NH⁷⁺ at a bond length of 1, lowest π state: a moment bootstrap for the energy, and which identities to add

An electron moves around two fixed nuclei on the z axis: A, of charge 7, at z = −0.5, and B, of charge 1, at z = 0.5. Its distances are a from A and b from B. E is the lowest level with angular momentum 1 about the z axis. In atomic units, without the constant Coulomb energy between A and B,
  H = −∇²/2 + V, with V = −7/a − 1/b.
A large variational calculation gives E ≈ −7.02139 (computed), and the continuum for this symmetry starts at 0. The task is to prove a lower bound without a basis set.

The configurations are |a − b| ≤ 1 ≤ a + b. Let c = (a² + b² − 1)/(2ab), the cosine of the angle between the directions to A and B. The lowest state is unique and has no nodes beyond those that its symmetry forces, so it is χ times a function of a and b, where χ = x + iy. As ∇²χ = 0, ∇²(χf) = χΔf, where Δf = ∇²f + 2∇χ·∇f/χ. Then
  |∇a|² = 1, |∇b|² = 1, ∇a·∇b = c, Δa = 4/a, Δb = 4/b.

Let ψ be the lowest state, ⟨X⟩ the mean of X with weight |ψ|², and g = ∇ ln(ψ/χ). For any function f, ⟨f(H − E)⟩ = 0, which after integrating by parts reads
  ⟨f|g|²/2 + f(V − E) − Δf/4⟩ = 0.
For any vector field Y, integrating by parts gives
  ⟨Y·g + div Y/2⟩ = 0,
where div includes the weight |χ|², so that div(h∇v) = ∇h·∇v + hΔv. Here Y and ∇f must stay bounded near the charges, have no jumps, and grow at most like a power, so that no boundary term is left. The bootstrap keeps a few of these identities, forgets that they come from a wave function, and allows any probability distribution of the configuration and of g that satisfies them. The bound is the lowest energy of any allowed distribution. An identity that this distribution already satisfies can't improve it alone. One that it violates may not either, if other distributions tie with it. To prove a bound, add the identities with multipliers, so that f and Y become sums. Completing the square in g gives
  ⟨f(V − E) − Δf/4 + div Y/2 − |Y|²/(2f)⟩ ≤ 0, provided that f ≥ 0.
So if the function in these brackets is nowhere negative with E₀ in place of E, then (E − E₀)⟨f⟩ ≥ 0, and E ≥ E₀. “Proved” means that this was verified rigorously for all configurations by Bernstein subdivision. Proved bounds are rounded down, and the gaps and their percentages come from the bounds and E as printed. Limits are for ε → 0⁺, and a vanishing probability can still add to a mean that is large there. The distributions are rounded, so they meet even the kept identities only to within about 3% of their terms.

Each round scans a list of 28 simple identities for single additions, taking each f with its matching Y. It also looks for groups, by adding all the identities up to some degree and, if they gain, dropping the least useful in turn. It sets aside additions that gain too little, are numerically doubtful, or would bring more than 6 new identities or 17 in all. Of the rest it keeps the one with the largest estimate of ln(old gap/new gap)/(n + 1), even if another has a better bound. Here n is the number of identities added, and the gap is to the computed E. Any other additions shown are picked afterwards, and only if their bounds are worse and don't nearly tie. The tests on the distributions also come afterwards, and play no part in the choice.

Start with (1), (2) and (3):
  (1) f = 1: ⟨|g|²⟩/2 − 7⟨1/a⟩ − ⟨1/b⟩ − E = 0.
  (2) Y = ∇a: ⟨∇a·g⟩ + 2⟨1/a⟩ = 0.
  (3) Y = ∇b: ⟨∇b·g⟩ + 2⟨1/b⟩ = 0.
With f = 1 and Y = 3.5∇a + 0.5∇b, E ≥ −8 is proved, which leaves a gap of 0.98 to the computed E.
The allowed distribution with the lowest energy is about this one (computed), which no wave function has:
  probability 1 at a = 1, b = 2 (on the axis, on the side of A), with g = −3.5∇a − 0.5∇b
  probability 1.5ε at a = 1 + ε, b = ε (at B), with g = −3.5∇a − 0.5∇b
  probability ε at a = ε, b = 1 + ε (at A), with g = −3.5∇a − 0.5∇b

Round 1. Some of the candidate identities, tested on this distribution with E = −8:
  (4) f = a: ⟨a|g|²⟩/2 − ⟨1/a⟩ − 7 − ⟨a/b⟩ − E⟨a⟩ = 0.
    Here the left side is 8.00 − 2.00 − 7.00 − 2.00 + 8.00 ≈ 5.00.
  (5) Y = a∇a: ⟨a∇a·g⟩ + 5/2 = 0.
    Here the left side is −4.00 + 2.50 ≈ −1.50.
  (6) Y = a∇b: ⟨a∇b·g⟩ + 2⟨a/b⟩ + ⟨c⟩/2 = 0.
    Here the left side is −4.00 + 4.00 + 0.50 ≈ 0.50.
  (7) f = b: ⟨b|g|²⟩/2 − ⟨1/b⟩ − 1 − 7⟨b/a⟩ − E⟨b⟩ = 0.
    Here the left side is 16.0 − 2.0 − 1.0 − 21.0 + 16.0 ≈ 8.0.
  (8) Y = b∇a: ⟨b∇a·g⟩ + 2⟨b/a⟩ + ⟨c⟩/2 = 0.
    Here the left side is −8.00 + 6.00 + 0.50 ≈ −1.50.
  (9) f = b²: ⟨b²|g|²⟩/2 − 5/2 − 7⟨b²/a⟩ − ⟨b⟩ − E⟨b²⟩ = 0.
    Here the left side is 32.0 − 2.5 − 35.0 − 2.0 + 32.0 ≈ 24.5.
  (10) Y = b²∇a: ⟨b²∇a·g⟩ + 2⟨b²/a⟩ + ⟨bc⟩ = 0.
    Here the left side is −16.0 + 10.0 + 2.0 ≈ −4.0.
  (11) Y = b²∇b: ⟨b²∇b·g⟩ + 3⟨b⟩ = 0.
    Here the left side is −16.0 + 6.0 ≈ −10.0.
Adding identities to those kept so far would give (computed):
  (4), (5) and (6): E ≥ −7.36
  (5), (7) and (8): E ≥ −7.09
  (9), (10) and (11): E ≥ −7.45
Keep (5), (7) and (8). Leaving one of them out would give, for example (computed):
  (5) and (7) alone: no gain (meaning under about 1% of what is left to gain)
  (7) and (8) alone: E ≥ −7.43
With f = 1 + 2.58b and Y = (2.54 − 0.3a + 10b)∇a + 1.95∇b, E ≥ −7.096 is proved, which leaves a gap of 0.075.
The allowed distribution with the lowest energy is about this one (computed), which no wave function has:
  probability 0.58 at a = 0.4, b = 1.06 (on the side of A), with g = −3.49∇a − 0.52∇b
  probability 0.23 at a = 1.04, b = 2.04 (on the axis, on the side of A), with g = −3.61∇a − 0.31∇b
  probability 0.19 at a = 1.08, b = 0.39 (on the side of B), with g = −3.05∇a − 0.972∇b

Round 2. Some of the candidate identities, tested on this distribution with E = −7.096:
  (12) Y = b∇b: ⟨b∇b·g⟩ + 5/2 = 0.
    Here the left side is −3.03 + 2.50 ≈ −0.53.
  (6) as above.
    Here the left side is −1.77 + 1.72 + 0.25 ≈ 0.20.
  (13) f = b³: ⟨b³|g|²⟩/2 − 9⟨b⟩/2 − 7⟨b³/a⟩ − ⟨b²⟩ − E⟨b³⟩ = 0.
    Here the left side is 19.8 − 5.2 − 25.3 − 1.6 + 18.8 ≈ 6.5.
  (14) Y = b³∇a: ⟨b³∇a·g⟩ + 2⟨b³/a⟩ + 3⟨b²c⟩/2 = 0.
    Here the left side is −10.2 + 7.2 + 1.8 ≈ −1.2.
  (15) Y = b³∇b: ⟨b³∇b·g⟩ + 7⟨b²⟩/2 = 0.
    Here the left side is −8.84 + 5.73 ≈ −3.11.
  (4) as above.
    Here the left side is 4.70 − 1.85 − 7.00 − 0.86 + 4.80 ≈ −0.21.
Adding identities to those kept so far would give (computed):
  (6): E ≥ −7.090
  (13), (14) and (15): E ≥ −7.085
  (4) and (6): E ≥ −7.073
  (4) and (12): E ≥ −7.071
Keep (4) and (12). Leaving one of them out would give, for example (computed):
  (12) alone: E ≥ −7.086
  (4) alone: E ≥ −7.086
With f = 1 − 0.37a + 0.767b and Y = (3.015 − 1.42a + 3b)∇a + (0.76 − 0.09b)∇b, E ≥ −7.073 is proved, which leaves a gap of 0.052.
The allowed distribution with the lowest energy is about this one (computed), which no wave function has:
  probability 0.89 at a = 0.53, b = 1.14 (on the side of A), with g = −3.39∇a − 0.39∇b
  probability 0.11 at a = 1.21, b = 0.47 (on the side of B), with g = −2.97∇a − 0.79∇b
  probability 0.098ε at a = 1/ε, b = 1/ε + 1 (far away, on the axis, on the side of A), with g = −3.98∇a + 0.23∇b

Round 3. Some of the candidate identities, tested on this distribution with E = −7.073:
  (16) f = a²: ⟨a²|g|²⟩/2 − 5/2 − ⟨a²/b⟩ − 7⟨a⟩ − E⟨a²⟩ = 0.
    Here the left side tends to +∞.
  (17) Y = a²∇a: ⟨a²∇a·g⟩ + 3⟨a⟩ = 0.
    Here the left side tends to −∞.
  (18) Y = a²∇b: ⟨a²∇b·g⟩ + 2⟨a²/b⟩ + ⟨ac⟩ = 0.
    Here the left side tends to −∞.
  (6) as above.
    Here the left side is −1.66 + 1.39 + 0.25 ≈ −0.02.
  (9) as above.
    Here the left side tends to +∞.
  (11) as above.
    Here the left side tends to −∞.
  (10) as above.
    Here the left side tends to −∞.
Adding identities to those kept so far would give (computed):
  (16), (17) and (18): E ≥ −7.052
  (6): no gain
  (9), (10) and (11): E ≥ −7.040
Keep (9), (10) and (11). Leaving one of them out would give, for example (computed):
  (9) and (11) alone: E ≥ −7.042
  (9) and (10) alone: E ≥ −7.050
With f = 1 − 0.34a + 0.322b + 0.008b² and Y = (2.965 − 1.26a + 1.6b − 0.08b²)∇a + (0.496 − 0.18b + 0.05b²)∇b, E ≥ −7.0412 is proved, which leaves a gap of 0.020.
The allowed distribution with the lowest energy is about this one (computed), which no wave function has:
  probability 0.693 at a = 0.59, b = 1.02 (on the side of A), with g = −3.32∇a − 0.32∇b
  probability 0.17 at a = 0.78, b = 1.78 (on the axis, on the side of A), with g = −3.43∇a − 0.25∇b
  probability 0.12 at a = 1.32, b = 1.37 (on the side of A), with g = −3.32∇a − 0.34∇b
  probability 0.011 at a = 1.13, b = 0.13 (on the axis, on the side of B), with g = −2.66∇a − 0.72∇b
  probability 0.006 at a = 0.025, b = 0.975 (between A and B, on the side of A), with g = −3.36∇a − 0.28∇b

Round 4. Some of the candidate identities, tested on this distribution with E = −7.0412:
  (13) as above.
    Here the left side is 12.8 − 5.3 − 20.5 − 1.5 + 14.1 ≈ −0.4.
  (14) as above.
    Here the left side is −7.16 + 5.86 + 1.39 ≈ 0.09.
  (15) as above.
    Here the left side is −5.38 + 5.22 ≈ −0.16.
  (6) as above.
    Here the left side is −1.53 + 1.37 + 0.24 ≈ 0.08.
  (17) as above.
    Here the left side is −2.00 + 2.14 ≈ 0.14.
Adding identities to those kept so far would give (computed):
  (13), (14) and (15): E ≥ −7.0322
  (6): no gain
  (17): no gain
Keep (13), (14) and (15). Leaving one of them out would give, for example (computed):
  (13) and (15) alone: E ≥ −7.0401
  (13) and (14) alone: E ≥ −7.0326
With f = 1 − 0.3a + 1.16b − 0.897b² + 0.2614b³ and Y = (2.7372 − 1.134a + 5.05b − 3.6b² + b³)∇a + (1.0532 − 1.272b + 0.54b² − 0.02b³)∇b, E ≥ −7.0325 is proved, which leaves a gap of 0.011.
The allowed distribution with the lowest energy is about this one (computed), which no wave function has:
  probability 0.464 at a = 0.77, b = 1.5 (on the side of A), with g = −3.43∇a − 0.21∇b
  probability 0.35 at a = 0.56, b = 1 (on the side of A), with g = −3.36∇a − 0.22∇b
  probability 0.14 at a = 1.07, b = 0.6 (on the side of B), with g = −3.13∇a − 0.43∇b
  probability 0.046 at a = 0.12, b = 0.88 (between A and B, on the side of A), with g = −3.36∇a − 0.23∇b
  probability 0.012ε³ at a = 1/ε + 1, b = 1/ε (far away, on the axis, on the side of B), with g = −3.83∇a + 0.077∇b

Round 5. Some of the candidate identities, tested on this distribution with E = −7.0325:
  (19) f = a³: ⟨a³|g|²⟩/2 − 9⟨a⟩/2 − ⟨a³/b⟩ − 7⟨a²⟩ − E⟨a³⟩ = 0.
    Here the left side is 2.77 − 3.19 − 0.49 − 3.82 + 3.21 ≈ −1.52.
  (20) Y = a³∇b: ⟨a³∇b·g⟩ + 2⟨a³/b⟩ + 3⟨a²c⟩/2 = 0.
    Here the left side is −1.03 + 0.98 + 0.47 ≈ 0.42.
  (21) Y = a³∇a: ⟨a³∇a·g⟩ + 7⟨a²⟩/2 = 0.
    Here the left side is −1.58 + 1.91 ≈ 0.33.
  (17) as above.
    Here the left side is −1.90 + 2.13 ≈ 0.23.
  (22) f = ab: ⟨ab|g|²⟩/2 − ⟨a/b⟩ − ⟨b/a⟩ − ⟨a⟩ − 7⟨b⟩ − ⟨c⟩/2 − E⟨ab⟩ = 0.
    Here the left side is 5.14 − 0.69 − 1.94 − 0.71 − 8.19 − 0.24 + 5.81 ≈ −0.82.
  (23) Y = ab∇a: ⟨ab∇a·g⟩ + 5⟨b⟩/2 + ⟨ac⟩/2 = 0.
    Here the left side is −2.91 + 2.93 + 0.20 ≈ 0.22.
  (24) Y = ab∇b: ⟨ab∇b·g⟩ + 5⟨a⟩/2 + ⟨bc⟩/2 = 0.
    Here the left side is −1.94 + 1.77 + 0.32 ≈ 0.15.
  (6) as above.
    Here the left side is −1.51 + 1.38 + 0.24 ≈ 0.11.
Adding identities to those kept so far would give (computed):
  (17): E ≥ −7.0319
  (22), (23) and (24): E ≥ −7.0291
  (19), (20) and (21): E ≥ −7.0268
  (6): E ≥ −7.0318
Keep (19), (20) and (21). Leaving one of them out would give, for example (computed):
  (19) and (20) alone: E ≥ −7.0320
  (19) and (21) alone: E ≥ −7.0305
With f = 1 − 0.04a + 1.03755b − 0.861b² − 0.0465a³ + 0.254b³ and Y = (2.7911 − 0.245a + 4.8b − 3.6b² − 0.22a³ + b³)∇a + (1.03815 − 1.347b + 0.607b² + 0.037a³ − 0.04b³)∇b, E ≥ −7.0271 is proved, which leaves a gap of 0.0057.

With 17 identities, the gap is 0.58% of the first one, and 0.081% of the binding energy.